Sharing the kinetic energy among the terms of the potential −4/r + r³ + r⁶ in four dimensions

In the continuum in four dimensions, H = −∇² + V(r) (ħ = 1, mass ½), with V(r) = −4/r + r³ + r⁶. Bound the lowest level E for ℓ = 0, ℓ = 2 and ℓ = 4 by splitting H into three one-term problems. Errors, in brackets, are relative to the kinetic energy.

Bounds are rounded outwards (lower ones down, upper ones up), and the scaled levels ε are rounded down. Errors come from the printed numbers.

Give each term a share x of T = −∇². The lowest level of a sum is at least the sum of the lowest levels, which by scaling are 16ε/x for −4/r, x^(3/5) ε for r³ and x^(3/4) ε for r⁶. Each ε is the level for coefficients of unit size. It depends on λ, where the centrifugal term is (λ² − ¼)/r². For −1/r, ε = −1/(1 + 2λ)². Validated node counts bound ε from below in the other cases. The best shares make ⟨T⟩ equal in the pieces' own ground states. Next, λ²/r² can have its own shares y, so that a piece's kinetic part is proportional to x(−d²/dr² − 1/(4r²)) + yλ²/r², and its own λ is λ√(y/x). The best y make the pieces agree on ⟨1/r²⟩ too. Moments are uncertified, as is a piece's slack, which is its energy in the true state minus its lowest level. Errors are measured from the middle of the true level's interval.

For ℓ = 0, λ = 1, and the true level has 1.2900 < E < 1.2901, ⟨T⟩ ≈ 6.41 and ⟨1/r²⟩ ≈ 3.50. With ε = −1/9, 4.78991 and 6.29849, equal shares give −5.333 + 2.478 + 2.763, or E ≥ −0.10 (22%), and ⟨T⟩ ≈ 16.0, 4.46 and 6.22. Shares 0.533, 0.143 and 0.324 give −3.335 + 1.491 + 2.705, or E ≥ 0.86 (6.7%), with ⟨T⟩ ≈ 6.26, 6.26 and 6.26, and ⟨1/r²⟩ ≈ 4.17, 2.99 and 2.74. With both kinds of share:
term | x | y | own λ | ε | level | ⟨1/r²⟩ | share of slack
−4/r | 0.28 | 0.6972 | 1.5780 | −0.0578976 | −3.308 | 3.60 | 67%
r³ | 0.19 | 0.0988 | 0.72111 | 4.03439 | 1.489 | 3.60 | 3%
r⁶ | 0.53 | 0.204 | 0.62041 | 4.7905 | 2.976 | 3.60 | 30%
This sums to E ≥ 1.15 (2.2%), so y removes 67% of the error. The radial function exp(−½(r/b)²) has ⟨H⟩ ≈ 2/b² − 3.54491/b + 3.32335b³ + 24b⁶. At b = 0.563 that is 6.3098 − 6.2965 + 0.5931 + 0.7643, so E ≤ 1.371 (1.3%). The radial function exp(−½(r/b)^1.9) has ⟨H⟩ ≈ 1.807005/b² − 3.39818/b + 3.90275b³ + 34.258b⁶. At b = 0.532 that is 6.3846 − 6.3876 + 0.5876 + 0.7767, so E ≤ 1.362 (1.1%).

For ℓ = 2, λ = 3, and the true level has 13.7784 < E < 13.7785, ⟨T⟩ ≈ 13.3 and ⟨1/r²⟩ ≈ 1.06. With ε = −1/49, 10.6924 and 16.0508, equal shares give −0.98 + 5.53 + 7.04, or E ≥ 11.5 (17%), and ⟨T⟩ ≈ 2.94, 9.96 and 15.8. Shares 0.157, 0.163 and 0.68 give −2.080 + 3.601 + 12.019, or E ≥ 13.54 (1.8%), with ⟨T⟩ ≈ 13.2, 13.3 and 13.3, and ⟨1/r²⟩ ≈ 1.26, 1.08 and 1.02. With both kinds of share:
term | x | y | own λ | ε | level | ⟨1/r²⟩
−4/r | 0.035 | 0.195 | 7.0812 | −0.0043498 | −1.9885 | 1.06
r³ | 0.15 | 0.169 | 3.1843 | 11.2711 | 3.6109 | 1.06
r⁶ | 0.815 | 0.636 | 2.6502 | 14.1471 | 12.1349 | 1.06
This sums to E ≥ 13.757 (0.16%), so y removes 91% of the error. The radial function r² exp(−½(r/b)^2.5) has ⟨H⟩ ≈ 6.53378/b² − 2.76653/b + 4.18162b³ + 25.3939b⁶. At b = 0.702 that is 13.2584 − 3.9409 + 1.4466 + 3.0391, so E ≤ 13.804 (0.19%).

For ℓ = 4, λ = 5, and the true level has 27.3008 < E < 27.3009, ⟨T⟩ ≈ 22.6 and ⟨1/r²⟩ ≈ 0.720. With ε = −1/121, 17.2122 and 28.3157, equal shares give −0.40 + 8.90 + 12.42, or E ≥ 20.9 (28%), and ⟨T⟩ ≈ 1.19, 16.0 and 27.9. Shares 0.0765, 0.141 and 0.7825 give −1.729 + 5.313 + 23.558, or E ≥ 27.14 (0.71%), with ⟨T⟩ ≈ 22.6, 22.6 and 22.6, and ⟨1/r²⟩ ≈ 0.822, 0.740 and 0.710. With both kinds of share:
term | x | y | own λ | ε | level | ⟨1/r²⟩
−4/r | 0.014 | 0.0889 | 12.600 | −0.00145688 | −1.6650 | 0.721
r³ | 0.11 | 0.149 | 5.8192 | 20.0177 | 5.3241 | 0.720
r⁶ | 0.876 | 0.7621 | 4.6636 | 26.0985 | 23.6316 | 0.721
This sums to E ≥ 27.290 (0.048%), so y removes 93% of the error. The radial function r⁴ exp(−½(r/b)^2.6) has ⟨H⟩ ≈ 11.4304/b² − 2.36244/b + 5.9479b³ + 45.6049b⁶. At b = 0.711 that is 22.6111 − 3.3227 + 2.1378 + 5.8915, so E ≤ 27.318 (0.076%).